Closing an energy window from both sides: 6 electrons in 6 orbitals of the molecule CCC=BN with its C2–C3 bond stretched to 2.95 Å

The molecule C₃H₈BN (SMILES CCC=BN, with its heavy atoms numbered from the left), with its C2–C3 bond stretched from 1.51 to 2.95 Å. Bond lengths in Å: C3–B 1.39; N–H12 1.01. We keep 6 electrons in 6 localized RHF/6-31G orbitals, and freeze the other 32. Filled in the mean field: 1 = σ(N–H12), 2 = σ(C2–C3), 3 = π(C3–B). Empty: 4 = π*(C3–B), 5 = σ*(N–H12), 6 = σ*(C2–C3).

H = Σ h_pq E_pq + ½ Σ (pq|rs)(E_pq E_rs − δ_qr E_ps), where E_pq = a_p†a_q + b_p†b_q, and a and b annihilate up and down electrons. Our bounds are for this finite model, defined by these rounded integrals, with h_pq = h_qp, (pq|rs) = (qp|rs) = (rs|pq) and all others zero. Repulsion integrals under 3 were replaced by their mean field. All energies are in millihartree.
h11 = −2270, h22 = −1548, h33 = −1724, h44 = −1441, h55 = −1246, h66 = −1353, h12 = 2, h13 = −17, h14 = −21, h15 = −115, h26 = 290, h34 = −69, h35 = 2, h45 = 57, h56 = 3
(11|11) = 755, (11|22) = 140, (11|33) = 203, (11|44) = 252, (11|55) = 678, (11|66) = 129, (22|22) = 385, (22|33) = 304, (22|44) = 286, (22|55) = 135, (22|66) = 401, (33|33) = 434, (33|44) = 420, (33|55) = 195, (33|66) = 294, (44|44) = 447, (44|55) = 238, (44|66) = 275, (55|55) = 672, (55|66) = 125, (66|66) = 457
(14|14) = 10, (15|15) = 170, (23|23) = 13, (24|24) = 11, (26|26) = 158, (34|34) = 116, (35|35) = 3, (36|36) = 11, (45|45) = 6, (46|46) = 10
(11|13) = −15, (11|14) = 58, (11|15) = 50, (11|26) = −26, (11|34) = −52, (11|35) = 22, (11|45) = 30, (22|14) = −8, (22|15) = 11, (22|26) = −21, (22|34) = 65, (22|35) = −11, (22|45) = −8, (33|13) = 4, (33|14) = −14, (33|15) = 21, (33|26) = −115, (33|34) = 49, (33|35) = −15, (33|45) = −10, (44|13) = 8, (44|14) = −14, (44|15) = 36, (44|26) = −107, (44|34) = 6, (44|35) = −10, (44|45) = −6, (55|13) = −14, (55|14) = 49, (55|15) = 3, (55|26) = −24, (55|34) = −47, (55|35) = 24, (55|45) = 25, (66|14) = −8, (66|15) = 10, (66|26) = 17, (66|34) = 76, (66|35) = −12, (66|45) = −8
(13|14) = −3, (13|15) = 7, (13|34) = −7, (14|15) = 10, (14|26) = 4, (14|45) = 5, (15|26) = −4, (15|34) = −10, (15|35) = −7, (15|45) = 20, (23|24) = 9, (23|36) = −11, (23|46) = −10, (24|36) = −9, (24|46) = −10, (26|34) = −45, (26|35) = 6, (26|45) = 5, (34|35) = −10, (34|45) = −8, (36|46) = 10

We want a narrow window on the energy E of the lowest singlet. Is the lower bound or the trial state more at fault? The variational 2-RDM (two-electron reduced density matrix) lower bound, or bootstrap, is a semidefinite program. Its unknowns are the one- and two-body moments (expectation values), and it minimizes ⟨H⟩ under conditions that the true state meets. The moments that it finds, the minimizer, need not be those of any state. They can be taken real, and averaged over spin rotations. We start with the sum rules ⟨N⟩ = 6, ⟨E_pq N⟩ = 6⟨E_pq⟩ and ⟨S²⟩ = 0, and with ⟨O†O⟩ ≥ 0 for every O that removes two electrons (the P condition), adds two (Q) or moves one (G). At each step we try further conditions, going on to larger ones, up to a limit, if none gains much. We shortlist them by their results, and from that list keep the cheapest that gains at least three quarters as much as the best. We then try some larger trial states, and take the smallest that would gain more than that condition did. As if full CI were out of reach, we allow at most 148 coefficients.

For orbital 1, say, α1 = a1†a1, β1 = b1†b1, α1′ = 1 − α1, n1 = E11, m1 = 2 − n1, S1 is its spin, and z1, s1 and d1 project on zero, single and double occupation. A configuration lists the number of electrons in each orbital. The upper bound comes from a cheap configuration-interaction (CI) trial state, here CI in the configurations 222000, 202002, 220200, 022020 and 211101, at −7036.613. Its main configurations, with their weights rounded down, are 222000 87.3%, 202002 9.4%, 220200 1.8%, 022020 0.63%, 211101 0.61%. We start from the minimizer's likeliest configuration, and add others, now and later, in order of their gains in perturbation theory. Numbers are computed in floating point unless they are called proved. Proved bounds are rounded outwards. Unproved energies and gains can be off by 1 in their last digit, as we round them so that they add up. Working uses the printed numbers, an expectation value given without working uses the unrounded moments, and a 0 may be a small number rounded.

Step 1. P, Q and G give −7048.774, which leaves a gap of 12.161. We show a few of the moments, rounded, in units of 10⁻⁴. We mostly pick ones that differ a lot from the trial state's, or that a test below depends on.
moment | meaning | trial state | minimizer
d4 | π*(C3–B) doubly occupied | 186 | 317
m3 | holes in π(C3–B) | 434 | 742
n6 | electrons in σ*(C2–C3) | 1962 | 2426
m2n6 | holes in σ(C2–C3) times electrons in σ*(C2–C3) | 3861 | 4747
m3n4 | holes in π(C3–B) times electrons in π*(C3–B) | 806 | 1374
m3n6 | holes in π(C3–B) times electrons in σ*(C2–C3) | 62 | 525
E43² | a pair from π(C3–B) to π*(C3–B) | −2550 | −3436
Against the trial state, the minimizer changes the terms of H that move no electrons by +22.85. Among the others, it saves most on moving a pair from π(C3–B) to π*(C3–B) (−10.28), then a pair from σ(C2–C3) to σ*(C2–C3) (−9.67), then a pair from σ(N–H12) to σ*(N–H12) (−4.62).
With K = n4 + n5 + n6 electrons excited, ⟨K(K − 1)⟩/⟨K⟩ would be 1 for double excitations alone. It is 1.00 in the trial state and 1.37 in the minimizer, whose excitations come in larger bunches.

Erdahl's T1 condition is ⟨O†O + OO†⟩ ≥ 0 for any sum O of products of three annihilators. The three-body terms cancel. T2 is like T1, but for products of a creator followed by two annihilators. The negative eigenvalues of the whole T1 matrix, over spin orbitals, add up to −1513 in those units, with most weight on products of the orbitals 346 (17%), 236 (16%), 234 (11%) and 125 (10%). Those of T2 add up to −7106, led by 2†26 (5%), 2†34 (4%), 3†36 (4%) and 4†26 (4%).

To find the numbered tests, we scan thousands of simple inequalities at the minimizer, and pick a few that it breaks, favouring short ones with a large estimated gain.

(1) X = m3 − n4, or 2 less the electrons in π(C3–B) and π*(C3–B), takes integer values, so X² ≥ X.
⟨X⟩ = ⟨m3 − n4⟩ = 742 − 699 = 43
⟨X²⟩ = ⟨m3 + n4 + 2 z3 + 2 d4 − 2 m3n4⟩ = 742 + 699 + 2(345) + 2(317) − 2(1374) = 17
⟨½X(X − 1)⟩ = ½(17) − ½(43) = −13, which is impossible. The trial state gives 0.

(2) This tests the amplitude for moving two electrons from σ(C2–C3) and π*(C3–B) to π(C3–B) and σ*(C2–C3) with the T1 operators u = a2b3a6, v = b2a3a6 and w = a2b2a4, writing (u,v) for ⟨u†v + vu†⟩.
(u,u) = ⟨α2β3α6 + α2′β3′α6′⟩ = ⟨½ n6 + ¼ m2m3 − ¼ m2n6 − ¼ m3n6 − ⅓ S2·S3 + ⅓ S2·S6 − ⅓ S3·S6⟩ = ½(2426) + ¼(442) − ¼(4747) − ¼(525) − ⅓(−25) + ⅓(−31) − ⅓(8) ≈ 0.8
(v,v) = ⟨β2α3α6 + β2′α3′α6′⟩ = ⟨½ n6 + ¼ m2m3 − ¼ m2n6 − ¼ m3n6 − ⅓ S2·S3 − ⅓ S2·S6 + ⅓ S3·S6⟩ = ½(2426) + ¼(442) − ¼(4747) − ¼(525) − ⅓(−25) − ⅓(−31) + ⅓(8) ≈ 26.8
(w,w) = ⟨α2β2α4 + α2′β2′α4′⟩ = ⟨½ n4 + z2 − ½ m2n4⟩ = ½(699) + 1173 − ½(368) = 1338.5
(u,v) = ⟨−a2†b3†b2a3⟩ = ⟨⅔ S2·S3⟩ = ⅔(−25) ≈ −16.7
(u,w) = ⟨a6†b3†b2a4⟩ = ⟨⅓ E32E64 + ⅙ E62E34⟩ = ⅓(1079) + ⅙(−637) = 253.5
(v,w) = ⟨−a3†a6†a4a2⟩ = ⟨−⅙ E32E64 + ⅙ E62E34⟩ = −⅙(1079) + ⅙(−637) = −286
For O = 3u − 2v − w, (O,O) = 9(0.8) + 4(26.8) + 1338.5 − 12(−16.7) − 6(253.5) + 4(−286) ≈ −1012, which is impossible. The trial state gives 165.

T2′ extends T2 by letting each of its two squares add its own single annihilators, on any of the same orbitals, to O. Braces limit O to some orbitals. Three sets in braces give the orbitals for each of O's three factors. Doublet or quartet limits O to that spin. We can ask that a few orbitals have a positive reduced density matrix, with only the electron numbers and spins that the other orbitals can complete. Its higher moments are new unknowns, shared with any other condition on those orbitals.
A condition's cost is its number of Lagrange multipliers: one for an equation or inequality, and r(r + 1)/2 for each spin block with r rows, which makes 2034 for P, Q and G. Its least eigenvalue is that of its matrix at the current minimizer, in the moments' units, with a row for each distinct product of operators. Its gain is the rise in the bound when we add it and solve again. A density matrix has a row for each allowed state. Higher moments are chosen to make the least eigenvalue as large as possible, even where kept conditions share them.
To search for good orbitals for a type of condition, we estimate the gains of many choices, solve with up to three of the most promising, and list the best. Other candidates may just take the orbitals of a numbered test. In all we solve with 13 conditions, and list 8.
condition | cost | least eigenvalue | gain
(1) alone | 1 | – | 0.047
density matrix of {1,3} | 15 | −3.7 | 0.037
(1) for every choice of orbitals | 15 | – | 0.047
T1 on {2}{2,3}{4,6} | 24 | −74 | 0.531
T2′ on {1,3} | 81 | −14 | 0.034
doublet T1 on {2,3,4,6} | 210 | −86 | 1.825
quartet T1 | 210 | −24 | 0.212
T1 on {2,3,4,6} | 220 | −86 | 1.834
We keep doublet T1 on {2,3,4,6}, and the gap falls to 10.336.

We can also lower the upper bound. The trial state has 6 coefficients, one for each spin-adapted configuration, and we try some with more.
trial state | coefficients | fall in energy
the same CI with 200202, 002022, 212001, 220110, 020220, 221100, 211011 and 011121 added | 16 | 7.766
CISD (up to two electrons moved from 222000) | 55 | 2.149
CI with at most two singly occupied orbitals | 110 | 5.221
multireference CISD (up to two electrons moved from 222000, 202002 or 220200) | 112 | 8.658
We move to the same CI with 200202, 002022, 212001, 220110, 020220, 221100, 211011 and 011121 added, at −7044.379, and the gap falls to 2.570.

Step 2.
moment | meaning | trial state | minimizer
m1m2 | holes in σ(N–H12) times holes in σ(C2–C3) | 34 | 199
m1n4 | holes in σ(N–H12) times electrons in π*(C3–B) | 8 | 144
m2n5 | holes in σ(C2–C3) times electrons in σ*(N–H12) | 35 | 211
m2n6 | holes in σ(C2–C3) times electrons in σ*(C2–C3) | 4539 | 4644
E62E43 | electrons from σ(C2–C3) to σ*(C2–C3) and from π(C3–B) to π*(C3–B) | 946 | 1143

The negative eigenvalues of T1 add up to −1244, led by 234 (13%), 156 (11%), 346 (11%) and 125 (9%). Those of T2 add up to −4913, led by 2†26 (4%), 6†26 (3%), 6†34 (3%) and 3†15 (3%).

(3) An odd number of electrons in σ(C2–C3), π(C3–B) and σ*(C2–C3) leaves a net spin. With Y = m2 + m3 − n6 − 1 and T = S2 + S3 + S6, Y + 2Tz is odd, so its square is at least 1, and averaging over rotations gives 3Y² + 4T² ≥ 3.
⟨Y²⟩ = ⟨1 − m2 − m3 + 3 n6 + 2 z2 + 2 z3 + 2 d6 + 2 m2m3 − 2 m2n6 − 2 m3n6⟩ = 10000 − 2372 − 690 + 3(2392) + 2(1133) + 2(291) + 2(1139) + 2(183) − 2(4644) − 2(219) = 9880
⟨T²⟩ = ⟨¾ s2 + ¾ s3 + ¾ s6 + 2 S2·S3 + 2 S2·S6 + 2 S3·S6⟩ = ¾(106) + ¾(107) + ¾(114) + 2(−61) + 2(−31) + 2(7) ≈ 75
⟨3Y² + 4T² − 3⟩ = 3(9880) + 4(75) − 30000 = −60, which is impossible. The trial state gives 0.

(4) This tests the amplitude for moving an electron from π*(C3–B) to σ*(N–H12) with the T1 operators u = a1b4a5 and v = a1a4b4.
(u,u) = ⟨α1β4α5 + α1′β4′α5′⟩ = ⟨½ m1 − ¼ m1n4 − ¼ m1n5 + ¼ n4n5 − ⅓ S1·S4 + ⅓ S1·S5 − ⅓ S4·S5⟩ = ½(162) − ¼(144) − ¼(321) + ¼(134) − ⅓(−2) + ⅓(−1) − ⅓(0) ≈ −1.4, which is already impossible
(v,v) = ⟨α1α4β4 + α1′α4′β4′⟩ = ⟨½ m1 + d4 − ½ m1n4⟩ = ½(162) + 283 − ½(144) = 292
(u,v) = ⟨a5†a4α1′ − a5†a4β4⟩ = ⟨−½ n4E54 + ⅙ E54m1 + ⅙ E51E14⟩ = −½(−76) + ⅙(7) + ⅙(−4) = 38.5
For O = 8u − v, (O,O) = 64(−1.4) + 292 − 16(38.5) ≈ −414, which is impossible. The trial state gives 108.

We solve with 28 conditions, and list 9. From a long list like this one we also drop some at random, but never the best of all.
condition | cost | least eigenvalue | gain
(3) alone | 1 | – | 0.009
(4) with any coefficients | 3 | −6.5 | 0.059
density matrix of {2,3,6} | 105 | −0.17 | 0.019
density matrix of {1,4,5} | 105 | −1.5 | 0.285
T1 on {2,3,4,6} | 220 | −2.7 | 0.009
T1 on {1,2,3,4,5} | 875 | −25 | 0.410
density matrices of {1,3,4,5} and {2,3,4,6} | 1720 | −1.1 | 1.094
doublet T1 | 2485 | −35 | 0.733
all of T1 | 2695 | −35 | 0.745
The last addition has cut the gain of T1 on {2,3,4,6} from 1.834 to 0.009. We keep the density matrices of {1,3,4,5} and {2,3,4,6}, and the gap falls to 1.476.

trial state | coefficients | fall in energy
the same CI with 201102 and 200112 added | 18 | 0.412
CI with a fixed number of electrons in each group of orbitals (2 in {1,5}, 2 in {2,6}, 2 in {3,4}) | 37 | −0.347
multireference CISD (up to two electrons moved from 222000 or 202002) | 85 | 0.351
CISDT (up to three electrons moved from 222000) | 120 | −5.393
The condition gained more, so the trial state stays.

Step 3.
moment | meaning | trial state | minimizer
m3 | holes in π(C3–B) | 625 | 661
n4 | electrons in π*(C3–B) | 617 | 647
n6 | electrons in σ*(C2–C3) | 2315 | 2353
E43² | a pair from π(C3–B) to π*(C3–B) | −3211 | −3264
E62² | a pair from σ(C2–C3) to σ*(C2–C3) | −6251 | −6284
Against the trial state, the minimizer changes the terms of H that move no electrons by +2.97. Among the others, it saves most on moving a pair from π(C3–B) to π*(C3–B) (−0.61), then a pair from σ(C2–C3) to σ*(C2–C3) (−0.51), then an electron from π(C3–B) to π*(C3–B) (−0.50).

The negative eigenvalues of T1 add up to −279, led by 125 (19%), 346 (18%), 234 (14%) and 156 (13%). Those of T2 add up to −1112, led by 6†26 (5%), 6†15 (5%), 2†34 (4%) and 4†46 (4%).

We solve with 7 conditions, and list 6.
condition | cost | least eigenvalue | gain
quartet T1 | 210 | −7.1 | 0.040
density matrix of {3,4,5,6} | 860 | −0.36 | 0.110
doublet T1 | 2485 | −15 | 0.093
all of T1 | 2695 | −15 | 0.097
T2′ on {1,2,3,4,5,6}†{2,4,6}{2,3,4,5,6} | 11076 | −28 | 0.163
T2′ on {2,3,4,5,6}†{1,3,4,5,6}{1,2,3,4,5,6} | 20428 | −30 | 0.222
We keep T2′ on {2,3,4,5,6}†{1,3,4,5,6}{1,2,3,4,5,6}, and the gap falls to 1.254.

trial state | coefficients | fall in energy
the same CI with 201102 and 200112 added | 18 | 0.412
CI with no singly occupied orbital (DOCI) | 20 | −5.284
the same CI with 201102, 200112, 121110 and 121020 added | 21 | 0.640
the same CI with 201102, 200112, 121110, 121020, 000222, 220002, 202200 and 012021 added | 25 | 0.860
We move to the same CI with 201102 and 200112 added, at −7044.791, and the gap falls to 0.842.

We stop here, as the conditions have grown too costly.

These three additions cost 22358. Leaving out each addition in turn would lose 0.000, 0.067 and 0.222. So doublet T1 on {2,3,4,6} could now be dropped. For comparison, with the last trial state, P, Q and G would leave 1.413 with all of T1 at a cost of 2695, or 0.875 with all of T2′ at a cost of 30201.

For the conditions that we kept, the Lagrange multipliers write H as a constant plus terms with nonnegative expectation values (a sum-of-squares certificate, too long to print). Rounding them and the trial state, checking in exact arithmetic and rounding the result outwards proves −7045.634 ≤ E ≤ −7044.791.
Evaluating the certificate in the trial state shows where the remaining gap is, rounded so as to add up: 0.007 in Q, 0.012 in G, 0.329 in the density matrices of {1,3,4,5} and {2,3,4,6} and 0.494 in T2′ on {2,3,4,5,6}†{1,3,4,5,6}{1,2,3,4,5,6}. The other conditions have under 0.001 each. Full CI, which is affordable here, gives −7045.555, so 0.764 of the gap is the trial state's own error.